Partition function of an Ising antiferromagnet on the truncated tetrahedron

Spins σ = ±1 on sites a to l have H = −ΣJσσ′ over 18 bonds.
J = −1: ab, aj, bc, cd, de, dl, ef, el, fg, fh, gh, hi, ij, jk, kl
J = −2: ac, bg, ik
Bound ln Z at kT = 2.

Bounds are rounded outwards (lower ones down, upper ones up), and the gaps between them come from the printed numbers.

As a trial state, keep only the tree ac, aj, bg, cd, dl, ef, fh, gh, hi, ik, kl. Correlations multiply along it, with t₁ = tanh(1/2) = 0.4621 and t₂ = tanh(1) = 0.7616, so the other bonds' J⟨σσ⟩ are: ab via cdlkihg, −t₁⁵t₂³; bc via ghikld, t₁⁵t₂²; de via lkihf, −t₁⁵t₂; el via fhik, t₁⁴t₂; fg via h, −t₁²; ij via kldca, −t₁⁴t₂²; jk via acdl, t₁⁴t₂. Gibbs–Bogoliubov adds (−t₁² + 2t₁⁴t₂ − t₁⁵t₂ − t₁⁴t₂² + t₁⁵t₂² − t₁⁵t₂³)/T to 12 ln 2 + 3 ln cosh(1) + 8 ln cosh(1/2), so ln Z ≥ 10.488. Retuning the tree's correlations gives 10.516, with gh moving most, to −0.32.

If a random tree contains each bond with probability ρ, then H is the mean of tree models with couplings J/ρ, and convexity bounds ln Z from above. With the two trees
ab, ac, bg, de, dl, ef, fg, gh, hi, ij, ik
ac, aj, bc, bg, cd, el, fh, hi, ik, jk, kl
equally likely, ln Z ≤ 12 ln 2 + 10 ln cosh(1) + ln cosh(1/2) ≤ 12.776. Weighting all spanning trees by Π|J| makes ρ = |J| times the effective resistance: it runs from about 0.50 on bc to about 0.82 on bg. The unrounded values give 12.815.

Any n sites can hold Σρ ≤ n − 1, and within that limit the best ρ evens out |J|/ρ. Taking the densest part each time, and then contracting it, gives the bonds among a, b, c, g, with Σ|J| = 6 for three tree bonds; then ij, ik, jk, with Σ|J| = 4 for two tree bonds; then the rest, with Σ|J| = 11 for six tree bonds. So ln Z ≤ 12 ln 2 + 5 ln cosh(1) + 6 ln cosh(11/12) ≤ 12.718, whatever the signs.

Splitting Z by the relative signs of some spins merges them into one, which feels the sum of their fields. Each line bounds one branch's ln Z with its own best ρ, after any constant ΣJσσ′/T among the merged spins.
a = c: field −2b − d − j; −1 + 11 ln 2 + 4 ln cosh(1) + 6 ln cosh(11/12) ≤ 10.591
a = −c: field d − j; 1 + 11 ln 2 + 3 ln cosh(1) + 7 ln cosh(11/14) ≤ 11.896
a = c = e: field −2b − 2d − f − j − l; −1 + 10 ln 2 + 9 ln cosh(19/18) ≤ 10.222
a = c = −e: field −2b + f − j + l; −1 + 10 ln 2 + 8 ln cosh(1) + ln cosh(1/2) ≤ 9.522
a = −c = e: field −f − j − l; 1 + 10 ln 2 + 3 ln cosh(1) + 5 ln cosh(4/5) + ln cosh(1/2) ≤ 10.807
a = −c = −e: field 2d + f − j + l; 1 + 10 ln 2 + 6 ln cosh(1) + 3 ln cosh(5/6) ≤ 11.474
a = c = e = d: field −2b − f − j − 2l; −2 + 9 ln 2 + 8 ln cosh(17/16) ≤ 8.0958
a = c = e = −d: field −2b − f − j; 9 ln 2 + 7 ln cosh(1) + ln cosh(1/2) ≤ 9.3950
a = c = −e = d: field −2b + f − j; −1 + 9 ln 2 + 7 ln cosh(1) + ln cosh(1/2) ≤ 8.3950
a = c = −e = −d: field −2b + f − j + 2l; −1 + 9 ln 2 + 8 ln cosh(17/16) ≤ 9.0958
a = −c = e = d: field −f − j − 2l; 1 + 9 ln 2 + 5 ln cosh(1) + 3 ln cosh(5/6) ≤ 10.3469
a = −c = e = −d: field −f − j; 1 + 9 ln 2 + 3 ln cosh(1) + 4 ln cosh(3/4) + ln cosh(1/2) ≤ 9.6929
a = −c = −e = d: field f − j; 2 + 9 ln 2 + 3 ln cosh(1) + 4 ln cosh(3/4) + ln cosh(1/2) ≤ 10.6929
a = −c = −e = −d: field f − j + 2l; 9 ln 2 + 5 ln cosh(1) + 3 ln cosh(5/6) ≤ 9.3469
The table sums Z over these branches and those of further splits, giving each its own retuned tree for the lower bound. The spins are picked greedily for the upper bound, in an untimed search. Gaps are relative to ln Z − 12 ln 2, which by enumeration is 2.551.
spins merged | ln Z ≥ | ln Z ≤ | gap | time
ac | 10.574 | 12.136 | 61% | 0.09 s
ace | 10.628 | 12.138 | 59% | 0.1 s
aced | 10.684 | 11.787 | 43% | 0.3 s
acedk | 10.720 | 11.735 | 40% | 0.5 s
acedkj | 10.745 | 11.345 | 24% | 0.8 s
acedkjh | 10.837 | 11.169 | 13% | 1 s
acedkjhg | 10.868 | 10.869 | 0.039% | 0.2 s

Of four rings of 3 bonds, all are frustrated. Enumeration gives the levels −13 (×10), −11 (×56), −9 (×146), −7 (×286), … and ln Z = 10.869. Bethe's choice ρ = 1 gives 11.421, which the bounds already show to be too high. At other temperatures, without branching, ln Z is bounded as follows.
T | tree ≥ | exact | reweighted ≤
8 | 8.47 | 8.52 | 8.63
4 | 8.91 | 9.06 | 9.53
1 | 15.49 | 16.05 | 21.94
1/2 | 28.11 | 28.40 | 42.70